Saturation field of competing exchange on the J₁–J₂ honeycomb lattice, J = (−1, 0.8)

Spins 1/2 sit on the infinite J₁–J₂ honeycomb lattice. Its 2D cell has two sites (A1, A2), and A2(−1,0) is A2 shifted by (−1,0) cells. Each cell's nine bonds form two symmetry classes:
class 1, J₁ = −1: A1–A2, A1–A2(−1,0), A1–A2(0,−1) (first neighbours, making a connected net)
class 2, J₂ = 0.8: A1–A1(1,0), A1–A1(0,1), A1–A1(1,−1), A2–A2(1,0), A2–A2(0,1), A2–A2(1,−1) (second neighbours, making separate nets)
H = Σ J Sᵢ·Sⱼ − h Σ Sᶻᵢ counts each bond once, with ħ = 1. Bound h*, the least h at which the fully polarized state is a ground state.

Bounds, including the single magnon's threshold, are rounded outwards (lower ones down, upper ones up). Gaps and percentages come from the printed bounds, but the figure after “at least” is the exact difference, rounded down.

Let p₁, p₂ average the singlet projector Π = 1/4 − S·S by class, and n average ν = 1/2 − Sᶻ. A cell's energy exceeds the polarized state's by 3p₁ − 4.8 p₂ + 2hn. Since 0 ≤ Πᵢⱼ ≤ νᵢ + νⱼ, and the antiferromagnetic couplings sum to 4.8 at A1, h* ≤ 4.8.

Give a magnon, or one flipped spin, the amplitudes u = 1, 1 on A1, A2, changing sign with each step along the second axis. A bond's Π is then (Δu)²/2, and by class Σ(Δu)² is 4 and 4 × 2² = 16. So h* ≥ (−4 + 0.8 × 16)/(2 × 2) = 11/5 = 2.2.

Each of these optimized states lies below the polarized one for h under its entry, by interval arithmetic.
state | h* ≥
one magnon, with Bloch phases (72°, −148°) per cell | 2.256
two magnons over 3000 nearby relative positions, with Bloch phases (0°, 0°) per cell | 2.328
three magnons over 9000 nearby relative positions, with Bloch phases (180°, 180°) per cell | 2.267
ten unentangled spins, repeated by (2,−3) (1,1), with n = 0.05 | 2.140
two 10-site clusters, repeated by (4,−2) (1,2), with n = 0.08 | 2.148
two 10-site clusters joined by four 4-site gates, repeated by (4,−2) (1,2), with n = 0.10 | 2.161
A search for compact bound states of four magnons found none that beats one magnon.

Spread the coefficients of 3p₁ − 4.8 p₂ + 2hn over a cluster to make an operator W, perhaps with added terms whose weights cancel over equivalent places. If W ≥ 0, then summing its symmetry copies shows that no state lies below the polarized one, so h* ≤ h. Here are six of 50 clusters tried with tuned weights, each the best trade-off of bound and simplicity in its size range, except II, picked as a weaker contrast:
I, a triangle with two of its 14 neighbours: A1, A2, A1(1,0), A1(0,1), A1(1,−1)
II, a class-2 triangle with three of its 15 neighbours: A1, A1(1,0), A1(1,−1), A2, A2(0,−1), A2(1,−1)
III, A1 with three of its nine neighbours and three further sites: A1, A2, A2(−1,0), A2(0,−1), A2(1,−1), A2(−1,1), A2(−1,−1)
IV, a class-2 triangle with six of its 15 neighbours: A1, A1(1,0), A1(1,−1), A2, A2(0,−1), A2(1,−1), A1(0,1), A1(0,−1), A1(2,−1)
V, a class-2 triangle with nine of its 15 neighbours: A1, A1(1,0), A1(1,−1), A2, A2(0,−1), A2(1,−1), A1(0,1), A1(0,−1), A1(2,−1), A2(1,0), A2(−1,0), A2(1,−2)
VI, A1 with its nine neighbours and three further sites: A1, A2, A2(−1,0), A2(0,−1), A2(1,−1), A2(−1,1), A2(−1,−1), A1(1,0), A1(−1,0), A1(0,1), A1(0,−1), A1(1,−1), A1(−1,1)
The table has the best h at which a search by Newton's method certified each, to 0.001, with the number of free weights in brackets.
cluster | sites | equal weights | tuned weights | added pair terms | added three-site terms | gap relative to 2.328 | seconds
I | 5 | 4.045 | 2.645 (6) | 2.623 (12) | 2.598 (18) | 12% | 0.6
II | 6 | 2.851 | none free | none free | none free | 22% | 0.4
III | 7 | 3.463 | 2.604 (3) | 2.588 (5) | 2.585 (6) | 11% | 1
IV | 9 | 3.421 | 2.545 (5) | 2.539 (11) | 2.537 (29) | 9.0% | 2
V | 12 | 2.896 | 2.524 (3) | 2.513 (9) | not run | 7.9% | 4
VI | 13 | 3.591 | 2.503 (9) | 2.495 (29) | not run | 7.2% | 13

At h = 2.51, number the sites of VI from 1 to 13 and share out these weights evenly:
Π, class 1, total 3: 1.38 over 1–2, 1–3, 1–4; 1.36 over 2–8, 2–10, 3–9, 3–13, 4–11, 4–12; 0.26 over 5–8, 5–12, 6–10, 6–13, 7–9, 7–11
Π, class 2, total −4.8: −2.1 over 1–8, 1–9, 1–10, 1–11, 1–12, 1–13; −1.04 over 2–3, 2–4, 3–4; −0.63 over 2–5, 2–6, 3–6, 3–7, 4–5, 4–7; −0.62 over 8–10, 9–13, 11–12; −0.41 over 8–12, 9–11, 10–13
ν, total 5.02: 1.12 over 1; 1.25 over 2, 3, 4; 0.34 over 5, 6, 7; 2.31 over 8, 9, 10, 11, 12, 13
With 1 to 6 flipped spins, W's lowest levels are 0.0017, 0.0021, 0.022, 0.048, 0.081, 0.23, and no other sector of flipped spins goes below the least of them. Interval Cholesky factorization proves W ≥ 0.0016 outside the polarized state, where it vanishes, so h* ≤ 2.51. The table's 2.503 comes from a separate certificate at that h, with the weights tuned to seven decimals.

The best upper bound is the table's entry for VI with added pair terms, whose certificate isn't printed. So 2.328 ≤ h* ≤ 2.495. Cluster VI closes 93% of the distance from 4.8 to 2.328. The softest single magnon found would put the threshold at 2.256, which the state of two magnons proves too low by at least 0.072.